Temple and Schur bounds for Fe₄ as a sulfide-bridged cubane

Sites 1, 4 are Fe³⁺ (s = 5/2); sites 2, 3 are Fe²⁺ (s = 2). H = Σ J Sᵢ·Sⱼ over 6 bonds (model values, cm⁻¹):
J = 300 on 1–4
J = 150 on 2–3
J = 130 on 1–2
J = 100 on 1–3, 2–4, 3–4
Bound E(S), the lowest energy of total spin S, and find the ground state's spin.

Bounds are rounded outwards (lower ones down, upper ones up), and the terms of Schur's sum are rounded up. Errors and differences come from the printed numbers.

With S(…) summing spins, H is H₀ = 300 S₁·S₄ + 150 S₂·S₃ + 100 S(1,4)·S(2,3) plus V = 30 S₁·S₂. If S(1,4) and S(2,3) have spins a and b, H₀ has Kambe's levels ε = 100 a(a+1) + 25 b(b+1) + 50 S(S+1) − 3525. Also 30 S₁·S₂ ≥ −30×2×(5/2 + 1) = −210.

By Weyl, a sector's nth level is at least its nth ε − 210; ρ is this bound for n = 2. Its first Kambe state has ⟨H⟩ = η ≥ E, where each bond of V adds J × projection factors × the dot product of the groups it joins. V's squared elements w to other states follow from 6j symbols, and only nonzero ones are listed. Temple gives E ≥ η − Σw/(ρ − η) if η < ρ. The Schur complement gives E ≥ L if L < ρ and Σ w/(ε − 210 − L) ≤ η − L.

S = 0, 5 multiplets: (a, b) = (0, 0) at ε = −3525, (1, 1) at −3275, (2, 2) at −2775, (3, 3) at −2025, …
  η = −3525 + 0 = −3525, and ρ = −3485.
  To (1, 1) at −3275: w = 30²×35/2 = 15750
  Temple: E ≥ −3525 − 15750/40 ≥ −3918.8, worse than Weyl's −3735.
  Schur: L = −3632.1 works, as 15750/147.1 ≤ 107.08 ≤ 107.1.

S = 1, 13 multiplets: (a, b) = (0, 1) at ε = −3375, (1, 0) at −3225, (1, 1) at −3175, (1, 2) at −3075, …
  η = −3375 + 0 = −3375, and ρ = −3435.
  To (1, 0) at −3225: w = 30²×35/6 = 5250
  To (1, 1) at −3175: w = 30²×35/24 = 1312.5
  To (1, 2) at −3075: w = 30²×245/24 = 9187.5
  Temple fails, as η ≥ ρ.
  Schur: L = −3504.1 works, as 5250/69.1 + 1312.5/119.1 + 9187.5/219.1 ≤ 75.98 + 11.03 + 41.94 = 128.95 ≤ 129.1.

Diagonalization certifies −3581.597 ≤ E(0) ≤ −3581.596. Errors from that upper end, relative to η − E ≈ −3525 + 3581.596 = 56.596, with Schur and Ritz keeping the lowest Kambe states exactly:
  Weyl: ≥ −3735 (271%)
  Temple: ≥ −3918.8 (596%)
  1 state: ≥ −3632.1 (89%), ≤ −3525 (100%)
  2 states: ≥ −3582.21 (1.1%), ≤ −3579.4 (3.9%)
  3 states: ≥ −3581.598 (<0.01%), ≤ −3581.583 (0.023%)
Second-order perturbation theory, −3525 − 15750/250 ≈ −3588.0, is too low by 11% of η − E.

For other spins Weyl gives E(2) ≥ −3285 from (0, 2), E(3) ≥ −2835 from (0, 3), E(4) ≥ −2235 from (0, 4), and no less for the rest. So S = 0 is lowest, by between −3504.1 + 3581.596 = 77.496 and −3375 + 3581.597 = 206.597 cm⁻¹.